Is there a gap in a weighted Fredkin chain?

Each site of an infinite chain has the states |u⟩, |d⟩, and H = Σhᵢ, where hᵢ acts on 3 consecutive sites as P₁ + P₂ + P₃, with orthogonal projectors on
P₁: 2|udu⟩ − |uud⟩
P₂: 2|dud⟩ − 3|udd⟩
P₃: |uuu⟩
Bound Δ, the infimum of the positive spectrum over all finite defects and domain walls between zero-energy states.

All bounds are rounded outwards (lower ones down, upper ones up). The percentage width comes from the printed bounds, as does the percentage after “at least”, which is rounded down.

The moves conserve the count N(d). Up to period 3, the repeating pattern on which no term acts is d.

Upper bounds. H maps a finite defect in such patterns only to other shapes and positions of it, and any positive level among these is at least Δ (z is the Bloch phase per step, tried at ±1). A search of hundreds of defects for low levels gave this example:
- …ddd u ddd… only hops, in steps of 1. On it 13H = 13 − 6z − 6z⁻¹. At z = 1 this is 1/13.

On 4 sites, h₁+h₂ splits the strings on which it acts into connected classes:
uuuu: 2
uuud uudu uduu: [[6,−2,0], [−2,5,−2], [0,−2,4]]/5, eigenvalues 2/5, 1, 8/5
uudd udud: [[58,−56], [−56,72]]/65, characteristic polynomial 65x² − 130x + 16, eigenvalues (65 − 7√65)/65, (65 + 7√65)/65
uddu duud dudu: [[45,0,−30], [0,13,−26], [−30,−26,72]]/65, characteristic polynomial x(65x² − 130x + 49), eigenvalues 0, (65 − 4√65)/65, (65 + 4√65)/65
uddd dudd ddud: [[9,−6,0], [−6,13,−6], [0,−6,4]]/13, eigenvalues 0, 7/13, 19/13
duuu: 1

On 5 sites, h₁+h₂+h₃ has these classes:
uuuuu: 3
uuuud uuudu uuduu uduuu: [[11,−2,0,0], [−2,10,−2,0], [0,−2,5,−2], [0,0,−2,9]]/5, characteristic polynomial (x − 2)(25x³ − 125x² + 187x − 79), eigenvalues 0.716, 1.72, 2, 2.56
uuudd uudud uuddu uduud ududu: [[123,−56,0,0,0], [−56,85,0,−26,0], [0,0,58,0,−56], [0,−26,0,65,−26], [0,0,−56,−26,124]]/65, eigenvalues 0.291, 0.533, 1.15, 2.45, …
uuddd ududd uddud duudd dudud: [[58,−56,0,0,0], [−56,117,−30,0,0], [0,−30,65,0,−30], [0,0,0,58,−56], [0,0,−30,−56,92]]/65, eigenvalues 0.111, 0.333, 0.962, 2.13, …
udduu duuud duudu duduu: [[45,0,0,−30], [0,78,−26,0], [0,−26,65,−26], [−30,0,−26,72]]/65, characteristic polynomial 325x⁴ − 1300x³ + 1753x² − 906x + 144, eigenvalues 0.286, 0.689, 1.31, 1.71
udddu duddu dduud ddudu: [[45,−30,0,0], [−30,65,0,−30], [0,0,13,−26], [0,−30,−26,72]]/65, characteristic polynomial x(x − 1)(845x² − 1690x + 457), eigenvalues 0, (65 − 2√485)/65, 1, (65 + 2√485)/65
udddd duddd ddudd dddud: [[9,−6,0,0], [−6,13,−6,0], [0,−6,13,−6], [0,0,−6,4]]/13, characteristic polynomial x(x − 1)(169x² − 338x + 97), eigenvalues 0, (13 − 6√2)/13, 1, (13 + 6√2)/13
duuuu: 2
dduuu: 1

A short certificate, checked exactly, is M = 0.3{h₁,h₂} + 0.48{h₂,h₃} + 0.22{h₃,h₄} + 0.65{h₁,h₃} + 0.35{h₂,h₄} + {h₁,h₄} + ΣᵢΣ_P aᵢ(P) Pᵢ ≥ 0, where h = ΣP:
projector | a₁, a₂, a₃, a₄ | 1 − Σa
P₁ | −0.05, 0.33, 0.55, 0.11 | 0.06
P₂ | 0.15, 0.37, 0.32, 0.1 | 0.06
P₃ | 0, 0.6, 0.2, 0.14 | 0.06
The anticommutators have total weight 1 at each distance up to 3, as in H², and farther terms commute and have products ≥ 0. So the translates of M add up to at most H² − 0.06H, and Δ ≥ 0.06.

Lower bounds. Let εₘ be the least nonzero level of m consecutive terms with open ends. Terms more than 2 apart commute, so their products are ≥ 0, and ‖h‖ ≤ 1. Squaring the block and adding its translates, as Knabe did, then gives Δ ≥ (mεₘ − 2²)/(m − 2), which no length below makes positive. More flexibly, a semidefinite program makes Σᵢⱼhᵢhⱼ/(m − |i − j|) − γΣhᵢ/m + Y⊗1 − 1⊗Y ≥ 0 on the block, where Y acts on the excited states of m − 1 terms, within each class of strings that they connect. Over all translates Y cancels and only distant products are missing, so H² ≥ γH and Δ ≥ γ.
m | largest matrix | εₘ ≥ | in the class of | unknowns in Y | γ | seconds
3 | 5 | 0.1109 | uuddd | 17 | fails (≈ −0.096) | 0.03
4 | 9 | 0.0988 | uudddd | 65 | 0.0769230 | 0.06
5 | 14 | 0.0916 | uuddddd | – | not run | 0.02
6 | 28 | 0.0869 | uudddddd | – | not run | 0.02
7 | 48 | 0.0838 | uuddddddd | – | not run | 0.04
8 | 90 | 0.0817 | uudddddddd | – | not run | 0.07
9 | 165 | 0.0802 | uuddddddddd | – | not run | 0.2

What mattered at m = 4. Each version of that inequality is limited by a worst block state (uncertified), whose products at distance 0, 1, … add up to about the best γ, in units of its energy. With Y = 0 it has <1, 6, 41, 53% of its energy on successive terms, whereas Y forces equal shares.
version | % of its energy in the leading parts of h | products by distance | γ
Y = 0 | P₂: 56, P₁: 44 | 1.000, −0.921, −0.304, 0.003 | none
no products beyond distance 2 | P₂: 99, P₁: 1 | 1.000, −0.657, −0.388 | none
full | P₂: 100 | 1.0000, −0.9231, ≈0, ≈0 | 0.0769230

So 0.0769230 ≤ Δ ≤ 1/13, a width of under 0.001% of the upper bound. The level ε₉ exceeds Δ by at least 4.2%.